Anderson's cluster bound for the four-state quantum Potts model on the infinite kagome lattice

Each site is bonded to its four nearest neighbours. Each site has one of four colours. A bond with equal colours has energy J, and each change of one site's colour has amplitude −h. Enclose the ground-state energy per site, e₀, for
  J = −4; h = 2

Bounds are rounded outwards (lower ones down, upper ones up). Percentages come from the rounded numbers as printed.

The lattice contains a star with four arms, with bonds 1–2, 1–3, 1–4, 1–5. Let K be the same model on this cluster, with J = −8; h = 4 on site 1 and 1 elsewhere. Its couplings total ΣJ = −32, Σh = 8, which is what H has for 4 sites, counting half of each bond at a site. The lattice's symmetries reach every site and every bond, so all copies of K add up to a multiple of H. Hence e₀ is at least K's lowest level divided by that number of sites.

No off-diagonal element is positive, so by Perron–Frobenius some ground state is nonnegative and has every symmetry. Up to the site permutations (2 3 4 5) and (2 3), and renaming the colours, the amplitudes (with their weights) are ψ₁ on AAAAA (4), ψ₂ on AAAAB (48), ψ₃ on AAABB (72), ψ₄ on AAABC (144), ψ₅ on AABBB (48), ψ₆ on AABBC (288), ψ₇ on AABCD (96), ψ₈ on ABBBB (12), ψ₉ on ABBBC (96), ψ₁₀ on ABBCC (72), ψ₁₁ on ABBCD (144). The weight w counts the configurations that share an amplitude. K is symmetric for the squared norm Σ wψ², and ⟨K⟩ = Σ wψ(Kψ)/Σ wψ². On the amplitudes, K acts as
  (Kψ)₁ = −32ψ₁ − 12ψ₂ − 12ψ₈
  (Kψ)₂ = −ψ₁ − 26ψ₂ − 3ψ₃ − 6ψ₄ − 4ψ₅ − 8ψ₉
  (Kψ)₃ = −2ψ₂ − 20ψ₃ − 4ψ₄ − 2ψ₅ − 4ψ₆ − 8ψ₁₀
  (Kψ)₄ = −2ψ₂ − 2ψ₃ − 18ψ₄ − 12ψ₆ − 2ψ₇ − 4ψ₁₁
  (Kψ)₅ = −4ψ₂ − 3ψ₃ − 8ψ₅ − 6ψ₆ − ψ₈ − 10ψ₉
  (Kψ)₆ = −ψ₃ − 6ψ₄ − ψ₅ − 15ψ₆ − 2ψ₇ − ψ₉ − ψ₁₀ − 5ψ₁₁
  (Kψ)₇ = −3ψ₄ − 6ψ₆ − 20ψ₇ − 3ψ₁₁
  (Kψ)₈ = −4ψ₁ − 4ψ₅ − 8ψ₈ − 8ψ₉
  (Kψ)₉ = −4ψ₂ − 5ψ₅ − 3ψ₆ − ψ₈ − 5ψ₉ − 3ψ₁₀ − 3ψ₁₁
  (Kψ)₁₀ = −8ψ₃ − 4ψ₆ − 4ψ₉ − 4ψ₁₀ − 4ψ₁₁
  (Kψ)₁₁ = −4ψ₄ − 10ψ₆ − 2ψ₇ − 2ψ₉ − 2ψ₁₀ − 4ψ₁₁
For any positive ψ, the lowest level is a weighted average of the entry-by-entry ratios Kψ/ψ, as the overlap of ψ with that nonnegative ground state shows. So the least ratio is a lower bound (Barta). ψ = (94, 23, 10, 8, 8, 5, 4, 16, 6, 5, 4) gives Kψ = (−3476, −850, −354, −294, −292, −180, −146, −584, −220, −160, −128), so e₀ ≥ (−1738/47)/4 = −869/94 ≥ −9.2447.

For an upper bound, give every site the unnormalized amplitudes (6, 1, 1, 1). Two colours agree with probability 433/507, and the operator that sums all changes of a site's colour has the mean 14/13. With 2 bonds per site, e₀ ≤ −8·(433/507) − 2·(14/13) = −4556/507 ≤ −8.9861.

Hence −9.2447 ≤ e₀ ≤ −8.9861, a gap of 3.7% of the trial energy's depth below the spectrum's mean (at −2).